A characteristic polynomial for the quantum dimer model on a graph of eight sites and 18 bonds

The bonds ⟨ij⟩ are 1–2, 1–3, 1–4, 2–5, 2–6, 2–7, 3–6, 3–7, 3–8, 4–5, 4–7, 4–8, 5–6, 5–7, 5–8, 6–7, 6–8, 7–8. The states are the coverings of all sites by disjoint bonds. Each way of re-pairing two dimers has amplitude −t, and adds v to the energy of the covering that allows it. Enclose the lowest eigenvalue E₀ for
  (a) t = 3; v = 2
  (b) t = 1; v = 2
  (c) t = 2; v = 3

Bounds are rounded outwards (lower ones down, upper ones up). Percentages come from the rounded numbers as printed.

(a) No off-diagonal element is positive, so by Perron–Frobenius some ground state is nonnegative and has every symmetry. Up to the site permutations (2 3 4)(5 6 8) and (2 3)(5 8), the amplitudes (with their weights) are ψ₁ on [1–2 3–6 4–5 7–8] (3), ψ₂ on [1–2 3–6 4–7 5–8] (6), ψ₃ on [1–2 3–6 4–8 5–7] (6), ψ₄ on [1–2 3–7 4–8 5–6] (6). The weight w counts the configurations that share an amplitude. H is symmetric for the squared norm Σ wψ², and ⟨H⟩ = Σ wψ(Hψ)/Σ wψ². On the amplitudes, H acts as
  (Hψ)₁ = 12ψ₁ − 6ψ₂ − 12ψ₃
  (Hψ)₂ = −3ψ₁ + 7ψ₂ − 3ψ₃ − 6ψ₄
  (Hψ)₃ = −6ψ₁ − 3ψ₂ + 8ψ₃ − 3ψ₄
  (Hψ)₄ = −6ψ₂ − 3ψ₃ + 5ψ₄
The sums of the principal minors, size by size, are 12 + 7 + 8 + 5 = 32; 66 + 24 + 60 + 47 − 1 + 31 = 227; −300 − 102 + 12 − 224 = −614; −5550. So q(x) = det(x − H) = x⁴ − 32x³ + 227x² + 614x − 5550.

Expand about a whole number just below the spectrum: q(−5 + u) = u⁴ − 52u³ + 857u² − 4556u + 1680. The roots u are real because H is Hermitian, and positive because the signs alternate. With cₖ the coefficient of uᵏ, Σ 1/u = −c₁/c₀ and Σ 1/u² = (c₁² − 2c₀c₂)/c₀², and each sum exceeds the term of the lowest root. Σ 1/u = 1139/420 gives E₀ ≥ −4.6313 (Newton's step), and Σ 1/u² = (4556² − 2·1680·857)/1680² gives E₀ ≥ −5 + 1680/√17877616 ≥ −4.6027. The quotient of the sums is a weighted mean of the roots, so E₀ ≤ −5 + 4556·1680/17877616 ≤ −4.5718. The trial state ψ = (8, 7, 7, 7) has Hψ = (−30, −38, −34, −28) and ⟨H⟩ = (−720 − 1596 − 1428 − 1176)/(192 + 294 + 294 + 294) = −820/179 ≤ −4.5810.

Hence −4.6027 ≤ E₀ ≤ −4.5810, a gap of 0.17% of the trial energy's depth below the best unsymmetrized configuration (at 8). Numerically (uncertified) E₀ ≈ −4.6022, so the upper bound has 98% of the slack.

(b) Now
  (Hψ)₁ = 12ψ₁ − 2ψ₂ − 4ψ₃
  (Hψ)₂ = −ψ₁ + 9ψ₂ − ψ₃ − 2ψ₄
  (Hψ)₃ = −2ψ₁ − ψ₂ + 8ψ₃ − ψ₄
  (Hψ)₄ = −2ψ₂ − ψ₃ + 7ψ₄
The minors add to 12 + 9 + 8 + 7 = 36; 106 + 88 + 84 + 71 + 59 + 55 = 463; 756 + 694 + 604 + 452 = 2506; 4770. So q(x) = x⁴ − 36x³ + 463x² − 2506x + 4770.

Now q(4 + u) = u⁴ − 20u³ + 127u² − 274u + 106. Σ 1/u = 137/53 gives E₀ ≥ 4.3868, and Σ 1/u² = (274² − 2·106·127)/106² gives E₀ ≥ 4 + 106/√48152 ≥ 4.4830. Their quotient gives E₀ ≤ 4 + 274·106/48152 ≤ 4.6032. The trial state ψ = (6, 7, 8, 9) has Hψ = (26, 31, 36, 41) and ⟨H⟩ = (468 + 1302 + 1728 + 2214)/(108 + 294 + 384 + 486) = 238/53 ≤ 4.4906.

Hence 4.4830 ≤ E₀ ≤ 4.4906, a gap of 0.22% of the trial energy's depth below the best unsymmetrized configuration (at 8). Numerically E₀ ≈ 4.48962, so the lower bound has 87% of the slack.

(c) Now
  (Hψ)₁ = 18ψ₁ − 4ψ₂ − 8ψ₃
  (Hψ)₂ = −2ψ₁ + 13ψ₂ − 2ψ₃ − 4ψ₄
  (Hψ)₃ = −4ψ₁ − 2ψ₂ + 12ψ₃ − 2ψ₄
  (Hψ)₄ = −4ψ₂ − 2ψ₃ + 10ψ₄
The minors add to 18 + 13 + 12 + 10 = 53; 226 + 184 + 180 + 152 + 114 + 116 = 972; 2160 + 1972 + 1768 + 1244 = 7144; 16920. So q(x) = x⁴ − 53x³ + 972x² − 7144x + 16920.

Now q(4 + u) = u⁴ − 37u³ + 432u² − 1656u + 760. Σ 1/u = 207/95 gives E₀ ≥ 4.4589, and Σ 1/u² = (1656² − 2·760·432)/760² gives E₀ ≥ 4 + 760/√2085696 ≥ 4.5262. Their quotient gives E₀ ≤ 4 + 1656·760/2085696 ≤ 4.6035. The trial state ψ = (6, 6, 7, 7) has Hψ = (28, 24, 34, 32) and ⟨H⟩ = (504 + 864 + 1428 + 1344)/(108 + 216 + 294 + 294) = 345/76 ≤ 4.5395.

Hence 4.5262 ≤ E₀ ≤ 4.5395, a gap of 0.18% of the trial energy's depth below the best unsymmetrized configuration (at 12). Numerically E₀ ≈ 4.5286, so the upper bound has 82% of the slack.